Sums of squares for the fully frustrated transverse-field Ising ladder

Each cell n ∈ ℤ has two spins ½, with Pauli matrices (Xₙ, Yₙ, Zₙ) and (X′ₙ, Y′ₙ, Z′ₙ), and

H = Σₙ [−XₙXₙ₊₁ + X′ₙX′ₙ₊₁ − 0.5 XₙX′ₙ − 1.5 (Zₙ + Z′ₙ)].

Bound the ground-state energy per cell, e, by writing H as a constant plus squares.

Bounds are rounded outwards (lower ones down, upper ones up), but values after ≈ are rounded to the nearest. Gaps come from the printed numbers, unless stated otherwise.

Term by term, e ≥ −5.5. Anticommuting terms do better: (−X₁X₂ − 1.5Z₁)² = 3.25 and (X′₁X′₂ − 1.5Z′₁)² = 3.25, which leaves −0.5X₁X′₁, so e ≥ −√3.25 − √3.25 − 0.5 ≥ −4.106.

A square A†A has a nonnegative mean, and a Pauli string's lies in [−1, 1]. Write ≃ for equality once summed over translates.
A = 7 − 6Z₁ − X₁X′₁ − 4X₁X₂ has A†A = 102 − 84Z₁ − 14X₁X′₁ + 8X′₁X₂ − 56X₁X₂.
B = 7 − 6Z′₂ − X₂X′₂ + 4X′₁X′₂ has B†B = 102 − 84Z′₂ − 8X′₁X₂ − 14X₂X′₂ + 56X′₁X′₂ ≃ 102 − 84Z′₁ − 14X₁X′₁ − 8X′₁X₂ + 56X′₁X′₂.
The summand of H is then ≃ (1/56) A†A + (1/56) B†B − 51/14, so e ≥ −51/14 ≈ −3.6429.

A better choice:
C = 11 − 9Z′₁ − 2X₁X′₁ + 6X′₁X′₂ has C†C = 242 − 198Z′₁ − 44X₁X′₁ + 132X′₁X′₂ − 24X₁X′₂.
D = 7 − 6Z₂ + 2Y₁Y₂ − 3X₂X₃ has D†D = 98 − 84Z₂ + 28Y₁Y₂ − 42X₂X₃ ≃ 98 − 84Z₁ − 42X₁X₂ + 28Y₁Y₂.
E = 8 − 12Z₂ + 3iY₂X′₂ + 11iX₁Y₂ − 6Y₁Y₂ has E†E = 374 − 132Z₁ − 192Z₂ − 72X₂X′₂ − 264X₁X₂ − 96Y₁Y₂ + 66X₁X′₂ ≃ 374 − 324Z₁ − 72X₁X′₁ − 264X₁X₂ − 96Y₁Y₂ + 66X₁X′₂.
The summand of H is then ≃ 0.00758 C†C + 0.0084 D†D + 0.00245 E†E − 3.57386 − 0.0006 Z₁ + 0.00084 Z′₁ + 0.00992 X₁X′₁ − 0.0004 X₁X₂ − 0.00056 X′₁X′₂ + 0.02022 X₁X′₂, so e ≥ −3.6064, after subtracting the sizes of the leftover strings.

Matrix-product states of bond dimension χ give e ≤ −3.264 (χ = 2), −3.373 (χ = 4) and −3.374 (χ = 8 to 32). From its unrounded means, the best has ⟨C†C⟩ = 18, ⟨D†D⟩ = 2.6 and ⟨E†E⟩ = 16.3. With their weights these contribute 0.136 + 0.022 + 0.040 = 0.198 to its excess of about 0.232 over −3.6064, and the leftover strings the rest. The best product state found has −3.145, which puts the correlation energy at about 0.229. Gaps to −3.374 below are fractions of that.

A semidefinite program finds the best squares built from all strings, of limited length, in a window of sites (ordered 1, 1′, 2, …), with leftover terms of H bounded by their size:

most factors | most sites spanned | window | strings | e ≥ | gap | time
1 | 1 | 4 | 13 | −3.641 | 117% | 0.02 s
1 | 1 | 12 | 37 | −3.416 | 18% | 0.03 s
2 | 2 | 4 | 40 | −3.630 | 112% | 0.03 s
2 | 2 | 10 | 112 | −3.415 | 18% | 0.2 s
2 | 3 | 6 | 100 | −3.457 | 36% | 0.1 s
3 | 3 | 4 | 112 | −3.630 | 112% | 0.08 s
3 | 3 | 6 | 208 | −3.457 | 36% | 0.7 s
2 | 3 | 10 | 184 | −3.392 | 7.9% | 0.9 s
3 | 4 | 6 | 397 | −3.457 | 36% | 4 s

So −3.392 ≤ e ≤ −3.374. The lower bound comes from the row (2, 3, 10), by a separate certificate that is not printed. The row (2, 2, 10) falls from −3.415 to −3.462 when the squares may not use Xₙ anywhere, −3.462 without X′ₙ, −3.460 without Y′ₙ, −3.460 without Yₙ, −3.417 without YₙZ′ₙ and −3.417 without ZₙY′ₙ. Dropping Y′ₙZₙ₊₁ or Z′ₙYₙ₊₁ alone widens its unrounded gap by under 1%. Other strings, which it uses no more than these, were not tested.

uncertified mean | best row's optimum | trial state
XₙXₙ₊₁ | 0.385 | 0.347
X′ₙX′ₙ₊₁ | −0.385 | −0.347
XₙX′ₙ | 0.120 | 0.121
Zₙ | 0.854 | 0.873
Z′ₙ | 0.854 | 0.873
YₙYₙ₊₁ | −0.261 | −0.266
XₙX′ₙ₊₁ | 0.000 | 0.000